Proving the ground-state spin of a dimer of e_g ions with five electrons as the hopping varies

The cluster has four orbitals and five electrons, with model parameters in eV:
- ion A: orbitals z² and x²−y² at ε = 0, with x²−y² raised by 0.5; U = 2, J = 0.3
- ion B: orbitals z² and x²−y² at ε = −0.5, with x²−y² raised by 0.5; U = 2, J = 0.3
Each atom has Σ εᵢnᵢ + U Σ nᵢ↑nᵢ↓, plus Kanamori's (U − 5J/2)nᵢnⱼ − 2J Sᵢ·Sⱼ + J(c†ᵢ↑c†ᵢ↓cⱼ↓cⱼ↑ + h.c.) for each pair of its orbitals. The hopping −t Σσ (c†ᵢσ cⱼσ + h.c.) has t = 0.6 for A(z²)–B(z²); t = 0.15 for A(x²−y²)–B(x²−y²).

Let H(λ) be this Hamiltonian with every hopping multiplied by λ. E(S) is the finite model's lowest energy with five electrons and total spin S. Which spin is lowest at each point of 1 ≤ λ ≤ 2?

Lower bounds are rounded down (after a tiny safety margin that can shift even round values), intervals where the spin is proved are rounded inwards, and those that contain a crossing outwards. Percentages come from the printed intervals.

Values on a grid prove nothing in between, but each E is a minimum of functions linear in λ, and so is concave. It therefore lies above the chord through any two lower bounds, between their points, and below the straight line ⟨H(λ)⟩ of any one trial state, whose slope is that state's hopping energy per unit λ. The lower bounds below come from verified Cholesky factorizations (the numbers of multiplets are 20 for S = 1/2 and four for S = 3/2; 0.04 s in all), and the lines from the lowest state at each point, rounded upwards.

λ | E(1/2) ≥ | line above E(1/2) | E(3/2) ≥ | line above E(3/2)
1 | 4.7366 | 5.337 − 0.6003λ | 4.6999 | 5.2539 − 0.5538λ
1.45 | 4.4451 | 5.4401 − 0.6861λ | 4.4447 | 5.281 − 0.5766λ
1.5 | 4.4106 | 5.4501 − 0.6929λ | 4.4159 | 5.2831 − 0.5781λ
2 | 3.8991 | 6.3281 − 1.2144λ | 4.1242 | 5.2991 − 0.5873λ

The lines above E(1/2) from λ = 1.5 and 2 meet at λ ≈ 1.6836, at a height of 4.2835. The rival chord, under E(3/2), is at 4.3088 there and clears both ends too, so S = 1/2 on that whole interval. The points were chosen one at a time, each near the middle of a long stretch that was still open. Using every interval's chords and the lines from its two ends, they decide this much:

point added | proved | share of the range left open
1 and 2 | S = 3/2 on (1, 1.12); S = 1/2 on (1.65, 2) | 53%
1.5 | S = 3/2 on (1, 1.427); S = 1/2 on (1.459, 2) | 3.2%
1.45 | S = 3/2 on (1, 1.4521); S = 1/2 on (1.4551, 2) | 0.30%

The quartet and the doublet cross somewhere in 1.4521 ≤ λ ≤ 1.4551. At λ = 1.45 their lines' slopes are −0.5766 and −0.6861, so raising λ favours the doublet.